Envelope bounds from Coulomb and oscillator tangents

(a) A particle in three dimensions has H = −∇² + V with V = r²/2 + 2√r (ħ²/2m = 1). E(n, ℓ) is the level with n radial nodes and angular momentum ℓ. Enclose E(0, 0), E(0, 4) and E(1, 5).
(b) As in (a), with V = 2r² + 2√r.

Bounds are rounded outwards (lower ones down, upper ones up). Percentage gaps come from the rounded numbers as printed.

(a) Here V′ = r + 1/√r, and
  (r²V′)′ = 3√r/2 + 3r² ≥ 0
  (V′/r)′ = −3/(2r^(5/2)) ≤ 0
So V is convex in −1/r and concave in r². It lies above each tangent A − Z/r, with levels A − Z²/(2n + 2ℓ + 2)², and below each tangent B + ω²r², with levels B + ω(4n + 2ℓ + 3).

E(0, 0). The best Coulomb contact solves r³V′ = 2, near r = 1.00. At r = 1, Z = r²V′ = 2 and A = V + rV′ = 9/2, so E ≥ 9/2 − 1² = 7/2 = 3.5. For the oscillator r³V′ = 9/2 near 1.28. At r = 49/36, ω² = V′/(2r) = 559/686 and B = V − rV′/2 = 7/4, so E ≤ 7/4 + 3√(559/686) = 7/4 + 3√7826/98 < 4.46.

E(0, 4). The best Coulomb contact solves r³V′ = 50, near r = 2.51. At r = 64/25, Z = r²V′ = 326144/15625 and A = V + rV′ = 9144/625, so E ≥ 9144/625 − (163072/78125)² > 10.27. For the oscillator r³V′ = 121/2 near 2.65. At r = 25/9, ω² = V′/(2r) = 76/125 and B = V − rV′/2 = 5/2, so E ≤ 5/2 + 11√(76/125) = 5/2 + 22√95/25 < 11.08.

E(1, 5). The best Coulomb contact solves r³V′ = 98, near r = 3.01. At r = 49/16, Z = r²V′ = 139601/4096 and A = V + rV′ = 9891/512, so E ≥ 9891/512 − (19943/8192)² > 13.39. For the oscillator r³V′ = 289/2 near 3.34. At r = 81/25, ω² = V′/(2r) = 427/729 and B = V − rV′/2 = 27/10, so E ≤ 27/10 + 17√(427/729) < 15.72.

The bounds, and their gap as a share of the state's kinetic energy, are
level | lower | upper | numerical (uncertified) | kinetic energy (uncertified) | gap
E(0, 0) | 3.50 | 4.46 | 4.309 | 1.36 | 71%
E(0, 4) | 10.27 | 11.08 | 11.018 | 4.31 | 19%
E(1, 5) | 13.39 | 15.72 | 15.584 | 6.47 | 36%

(b) Here V′ = 4r + 1/√r, and
  (r²V′)′ = 3√r/2 + 12r² ≥ 0
  (V′/r)′ = −3/(2r^(5/2)) ≤ 0
So V is convex in −1/r and concave in r².

E(0, 0). The best Coulomb contact solves r³V′ = 2, near r = 0.778. At r = 49/64, Z = r²V′ = 161553/65536 and A = V + rV′ = 12579/2048, so E ≥ 12579/2048 − (161553/131072)² > 4.62. For the oscillator r³V′ = 9/2 near 0.972. At r = 1, ω² = V′/(2r) = 5/2 and B = V − rV′/2 = 3/2, so E ≤ 3/2 + 3√(5/2) = 3/2 + 3√10/2 < 6.25.

E(0, 4). The best Coulomb contact solves r³V′ = 50, near r = 1.84. At r = 16/9, Z = r²V′ = 18112/729 and A = V + rV′ = 620/27, so E ≥ 620/27 − (9056/3645)² > 16.79. For the oscillator r³V′ = 121/2 near 1.93. At r = 49/25, ω² = V′/(2r) = 1497/686 and B = V − rV′/2 = 21/10, so E ≤ 21/10 + 11√(1497/686) < 18.35.

E(1, 5). The best Coulomb contact solves r³V′ = 98, near r = 2.18. At r = 9/4, Z = r²V′ = 783/16 and A = V + rV′ = 279/8, so E ≥ 279/8 − (783/224)² > 22.65. For the oscillator r³V′ = 289/2 near 2.41. At r = 9/4, ω² = V′/(2r) = 58/27 and B = V − rV′/2 = 9/4, so E ≤ 9/4 + 17√(58/27) = 9/4 + 17√174/9 < 27.17.

The bounds, and their gap as a share of the state's kinetic energy, are
level | lower | upper | numerical (uncertified) | kinetic energy (uncertified) | gap
E(0, 0) | 4.62 | 6.25 | 6.117 | 2.37 | 69%
E(0, 4) | 16.79 | 18.35 | 18.301 | 8.13 | 19%
E(1, 5) | 22.65 | 27.17 | 27.054 | 12.4 | 36%